The quantum defect of the 1s nd series around a charge 4 with an inner particle of mass 2 and charge −3

In atomic units and in the continuum, with a fixed centre, H = p₁²/4 + p₂²/2 − 12/r₁ − 4/r₂ + 3/r₁₂. Write its levels with L = 2 and even parity as −144 + εₙ, for n = 3, 4, …, and bound εₙ.

Final and intermediate bounds are rounded outwards (lower ones down, upper ones up), with their coefficients rounded in the safe direction. Gaps come from the printed bounds.

1. Projection. Let P put particle 1 in e^(−24r), at −144. States orthogonal to P lie above −36 − 8 = −44 even without repulsion. As ⟨r₁²⟩ = 1/192 ≤ 0.0722², Pr₁₂P ≤ √(r² + 0.0722²)P, with r = r₂. By Cauchy–Schwarz 1/r₁₂ ≥ P(Pr₁₂P)⁻¹P, so the εₙ lie above the d levels of V = −4/r + 3/√(r² + 0.0722²).

2. Tangents. With y = r/0.0722, the repulsion is 0.2166f(y)/r², where f = y²/√(1 + y²). Its slope y(y² + 2)/(1 + y²)^(3/2) rises until y = √2 and then stays above 1, so f lies above its tangents of slope at most 1, whose coefficients are rounded down here. Each gives a Coulomb potential with a 1/r² term, which is solved by lowering ℓ and n by some δ. The rows include the best of six tangents tried.
At y = 8/15, the line 0.836y − 0.196 gives V ≥ −1.492/r − 0.0425/r², δ = 2.5 − √(2.5² − 0.085) ≤ 0.0171 and ε₃ ≥ −1.492²/(2·2.9829²) ≥ −0.125093.
At y = 3/4, the line 0.984y − 0.288 gives V ≥ −1.048/r − 0.0624/r², δ = 2.5 − √(2.5² − 0.1248) ≤ 0.0251 and ε₃ ≥ −1.048²/(2·2.9749²) ≥ −0.062051.
At y² = (√5 − 1)/2, the line y − 0.301 gives V ≥ −1/r − 0.0652/r², δ = 2.5 − √(2.5² − 0.1304) ≤ 0.0263 and ε₃ ≥ −1²/(2·2.9737²) ≥ −0.056543.

3. Trial states. The cloud of e^(−24r) has the potential 1/r − (24 + 1/r)e^(−48r) < 1/r. So outer orbitals of charge 1 give εₙ ≤ −1/(2n²), by min–max. In particular ε₃ ≤ −1/18 ≤ −0.055555.

Result: −0.056543 ≤ ε₃ ≤ −0.055555. Relative to the fully screened binding energy, 1/18, the gaps are 125% (slope 0.836), 11.7% (slope 0.984) and 1.8% (slope 1). Higher up, with the best of these lines each time:
−0.03167 ≤ −1²/(2·3.9737²) ≤ ε₄ ≤ −1/32 = −0.03125
−0.02022 ≤ −1²/(2·4.9737²) ≤ ε₅ ≤ −1/50 = −0.02
−0.010282 ≤ −1²/(2·6.9737²) ≤ ε₇ ≤ −1/98 ≤ −0.010204
−0.0012533 ≤ −1²/(2·19.9737²) ≤ ε₂₀ ≤ −1/800 = −0.00125
Every member's quantum defect lies between 0 and 0.0263.

Second case. With a fixed centre, H = p₁²/4 + p₂²/2 − 18/r₁ − 6/r₂ + 3/r₁₂. Write its levels with L = 2 and even parity as −324 + εₙ, for n = 3, 4, …, and bound εₙ.

1. Projection. Let P put particle 1 in e^(−36r), at −324. States orthogonal to P lie above −81 − 18 = −99 even without repulsion. As ⟨r₁²⟩ = 1/432 ≤ 0.0482², Pr₁₂P ≤ √(r² + 0.0482²)P, with r = r₂. By Cauchy–Schwarz 1/r₁₂ ≥ P(Pr₁₂P)⁻¹P, so the εₙ lie above the d levels of V = −6/r + 3/√(r² + 0.0482²).

2. Tangents. With y = r/0.0482, the repulsion is 0.1446f(y)/r², where f = y²/√(1 + y²).
At y = 8/15, the line 0.836y − 0.196 gives V ≥ −3.492/r − 0.0284/r², δ = 2.5 − √(2.5² − 0.0568) ≤ 0.0114 and ε₃ ≥ −3.492²/(2·2.9886²) ≥ −0.68263.
At y = 3/4, the line 0.984y − 0.288 gives V ≥ −3.048/r − 0.0417/r², δ = 2.5 − √(2.5² − 0.0834) ≤ 0.0168 and ε₃ ≥ −3.048²/(2·2.9832²) ≥ −0.52196.
At y² = (√5 − 1)/2, the line y − 0.301 gives V ≥ −3/r − 0.0436/r², δ = 2.5 − √(2.5² − 0.0872) ≤ 0.0176 and ε₃ ≥ −3²/(2·2.9824²) ≥ −0.50592.

3. Trial states. The cloud of e^(−36r) has the potential 1/r − (36 + 1/r)e^(−72r) < 1/r. So outer orbitals of charge 3 give εₙ ≤ −9/(2n²), by min–max. In particular ε₃ ≤ −1/2 = −0.5.

Result: −0.50592 ≤ ε₃ ≤ −0.5. Relative to the fully screened binding energy, 1/2, the gaps are 36.5% (slope 0.836), 4.4% (slope 0.984) and 1.2% (slope 1). Higher up, with the best of these lines each time:
−0.2838 ≤ −3²/(2·3.9824²) ≤ ε₄ ≤ −9/32 ≤ −0.2812
−0.1813 ≤ −3²/(2·4.9824²) ≤ ε₅ ≤ −9/50 = −0.18
−0.09231 ≤ −3²/(2·6.9824²) ≤ ε₇ ≤ −9/98 ≤ −0.09183
−0.011270 ≤ −3²/(2·19.9824²) ≤ ε₂₀ ≤ −9/800 = −0.01125
Every member's quantum defect lies between 0 and 0.0176.

Third case. With a fixed centre, H = p₁²/4 + p₂²/2 − 24/r₁ − 8/r₂ + 3/r₁₂. Write its levels with L = 2 and even parity as −576 + εₙ, for n = 3, 4, …, and bound εₙ.

1. Projection. Let P put particle 1 in e^(−48r), at −576. States orthogonal to P lie above −144 − 32 = −176 even without repulsion. As ⟨r₁²⟩ = 1/768 ≤ 0.0361², Pr₁₂P ≤ √(r² + 0.0361²)P, with r = r₂. By Cauchy–Schwarz 1/r₁₂ ≥ P(Pr₁₂P)⁻¹P, so the εₙ lie above the d levels of V = −8/r + 3/√(r² + 0.0361²).

2. Tangents. With y = r/0.0361, the repulsion is 0.1083f(y)/r², where f = y²/√(1 + y²).
At y = 8/15, the line 0.836y − 0.196 gives V ≥ −5.492/r − 0.0213/r², δ = 2.5 − √(2.5² − 0.0426) ≤ 0.00854 and ε₃ ≥ −5.492²/(2·2.99146²) ≥ −1.6853.
At y = 3/4, the line 0.984y − 0.288 gives V ≥ −5.048/r − 0.0312/r², δ = 2.5 − √(2.5² − 0.0624) ≤ 0.0126 and ε₃ ≥ −5.048²/(2·2.9874²) ≥ −1.4277.
At y² = (√5 − 1)/2, the line y − 0.301 gives V ≥ −5/r − 0.0326/r², δ = 2.5 − √(2.5² − 0.0652) ≤ 0.0131 and ε₃ ≥ −5²/(2·2.9869²) ≥ −1.4011.

3. Trial states. The cloud of e^(−48r) has the potential 1/r − (48 + 1/r)e^(−96r) < 1/r. So outer orbitals of charge 5 give εₙ ≤ −25/(2n²), by min–max. In particular ε₃ ≤ −25/18 ≤ −1.3888.

Result: −1.4011 ≤ ε₃ ≤ −1.3888. Relative to the fully screened binding energy, 25/18, the gaps are 21.3% (slope 0.836), 2.8% (slope 0.984) and 0.89% (slope 1). Higher up, with the best of these lines each time:
−0.7864 ≤ −5²/(2·3.9869²) ≤ ε₄ ≤ −25/32 ≤ −0.7812
−0.5027 ≤ −5²/(2·4.9869²) ≤ ε₅ ≤ −1/2 = −0.5
−0.25606 ≤ −5²/(2·6.9869²) ≤ ε₇ ≤ −25/98 ≤ −0.25510
−0.031291 ≤ −5²/(2·19.9869²) ≤ ε₂₀ ≤ −1/32 = −0.03125
Every member's quantum defect lies between 0 and 0.0131.

Fourth case. With a fixed centre, H = p₁²/4 + p₂²/2 − 36/r₁ − 12/r₂ + 3/r₁₂. Write its levels with L = 2 and even parity as −1296 + εₙ, for n = 3, 4, …, and bound εₙ.

1. Projection. Let P put particle 1 in e^(−72r), at −1296. States orthogonal to P lie above −324 − 72 = −396 even without repulsion. As ⟨r₁²⟩ = 1/1728 ≤ 0.0241², Pr₁₂P ≤ √(r² + 0.0241²)P, with r = r₂. By Cauchy–Schwarz 1/r₁₂ ≥ P(Pr₁₂P)⁻¹P, so the εₙ lie above the d levels of V = −12/r + 3/√(r² + 0.0241²).

2. Tangents. With y = r/0.0241, the repulsion is 0.0723f(y)/r², where f = y²/√(1 + y²).
At y = 8/15, the line 0.836y − 0.196 gives V ≥ −9.492/r − 0.0142/r², δ = 2.5 − √(2.5² − 0.0284) ≤ 0.00569 and ε₃ ≥ −9.492²/(2·2.99431²) ≥ −5.0245.
At y = 3/4, the line 0.984y − 0.288 gives V ≥ −9.048/r − 0.0209/r², δ = 2.5 − √(2.5² − 0.0418) ≤ 0.00838 and ε₃ ≥ −9.048²/(2·2.99162²) ≥ −4.5737.
At y² = (√5 − 1)/2, the line y − 0.301 gives V ≥ −9/r − 0.0218/r², δ = 2.5 − √(2.5² − 0.0436) ≤ 0.00874 and ε₃ ≥ −9²/(2·2.99126²) ≥ −4.5264.

3. Trial states. The cloud of e^(−72r) has the potential 1/r − (72 + 1/r)e^(−144r) < 1/r. So outer orbitals of charge 9 give εₙ ≤ −81/(2n²), by min–max. In particular ε₃ ≤ −9/2 = −4.5.

Result: −4.5264 ≤ ε₃ ≤ −4.5. Relative to the fully screened binding energy, 9/2, the gaps are 11.7% (slope 0.836), 1.6% (slope 0.984) and 0.59% (slope 1). Higher up, with the best of these lines each time:
−2.543 ≤ −9²/(2·3.99126²) ≤ ε₄ ≤ −81/32 ≤ −2.531
−1.6257 ≤ −9²/(2·4.99126²) ≤ ε₅ ≤ −81/50 = −1.62
−0.8286 ≤ −9²/(2·6.99126²) ≤ ε₇ ≤ −81/98 ≤ −0.8265
−0.101339 ≤ −9²/(2·19.99126²) ≤ ε₂₀ ≤ −81/800 = −0.10125
Every member's quantum defect lies between 0 and 0.00874.